A particle in a convex heptagon

The vertices are A(0, 0), B(5, 0), C(7, 1), D(8, 2), E(7, 4), F(3, 3) and G(0, 2). Bound the lowest eigenvalue λ of the continuum −∇² with hard walls.

Bounds are rounded outwards (lower ones down, upper ones up), and mean energies are rounded up.

Each side has a linear function d that vanishes on it, and a point's distance from it is d/|∇d|.

side | function | length | value at (5, 2) | length/distance
AB | d₁ = y | 5 | 2 | 5/2
BC | d₂ = 2y + 5 − x | √5 | 4 | 5/4
CD | d₃ = y + 6 − x | √2 | 3 | 2/3
DE | d₄ = 18 − 2x − y | √5 | 6 | 5/6
EF | d₅ = x + 9 − 4y | √17 | 6 | 17/6
FG | d₆ = x + 6 − 3y | √10 | 5 | 2
GA | d₇ = x | 2 | 5 | 2/5

The area is S = 22, the perimeter P = 20.172, and the last column adds up to Q = 10.483. As 2d₁ + d₂ + d₅ = 14, the inradius is R ≤ 14/(2 + √5 + √17) ≤ 1.675. With j = 2.4048255… the first zero of J₀, the classical inequalities for convex regions give:

name | inequality | bound
Hersch | λ ≥ (π/2R)² | 0.8794
Makai | λ ≥ (πP/4S)² | 0.5185
Faber–Krahn | λ ≥ πj²/S | 0.8258
Pólya–Szegő | λ ≤ j²Q/2S | 1.378
Pólya | λ ≤ (πP/2S)² | 2.075

Next, |∇ψ|² = (1/10)(∂xψ − 3∂yψ)² + (1/10)(3∂xψ + ∂yψ)². The longest chords in these directions are (14/13)×(1, −3) (between B and (51/13, 42/13)) and (18/7)×(3, 1) (between A and (54/7, 18/7)). On a chord t×v, the squared derivative along v costs at least π²/t², so λ ≥ π²(169/1960 + 49/3240) ≥ 1.000.

Barta's bound is the infimum of −∇²φ/φ for a positive φ. With φ = d₁^0.9 d₂^0.1 d₃^0.5 d₄^0.8 d₅^0.8 d₆^0.2 d₇^0.9 that ratio is

0.09/d₁² + 0.45/d₂² + 0.5/d₃² + 0.8/d₄² + 2.72/d₅² + 1.6/d₆² + 0.09/d₇² − 0.36/(d₁d₂) − 0.9/(d₁d₃) + 1.44/(d₁d₄) + 5.76/(d₁d₅) + 1.08/(d₁d₆) − 0.3/(d₂d₃) + 1.44/(d₂d₅) + 0.28/(d₂d₆) + 0.18/(d₂d₇) − 0.8/(d₃d₄) + 4/(d₃d₅) + 0.8/(d₃d₆) + 0.9/(d₃d₇) − 2.56/(d₄d₅) − 0.32/(d₄d₆) + 2.88/(d₄d₇) − 4.16/(d₅d₆) − 1.44/(d₅d₇) − 0.36/(d₆d₇).

Exact Bernstein coefficients on 36 triangles show it to be at least 0.912. At (5, 1.5), where d = (1.5, 3, 2.5, 6.5, 8, 6.5, 5), it is 0.9145. This bound is at least as good as Hersch's.

Crouzeix–Raviart elements prove λ₂ ≥ 1.88, so Temple's bound is mean − variance/(1.88 − mean). The trial states are d₁d₂d₃d₄d₅d₆d₇ times a polynomial. The mean energy and variance below belong to the polynomial that is best for Temple, and Rayleigh's upper bound has its own.

degree | terms | mean | variance | Temple | Rayleigh | gap/Rayleigh | time
0 | 1 | 1.467 | 2.31 | no bound | 1.467 | – | 8 ms
1 | 3 | 1.407 | 2.14 | no bound | 1.394 | – | 9 ms
2 | 6 | 1.345 | 2.02 | no bound | 1.292 | – | 10 ms
4 | 15 | 1.320 | 1.74 | no bound | 1.245 | – | 20 ms
6 | 28 | 1.301 | 1.46 | no bound | 1.230 | – | 30 ms
8 | 45 | 1.292 | 1.18 | no bound | 1.225 | – | 50 ms

Lehmann–Goerisch with 831 quintic finite-element functions gives 1.218689 ≤ λ ≤ 1.218691. At F, with 175.6°, ψ grows as r^1.03, but these polynomials as r².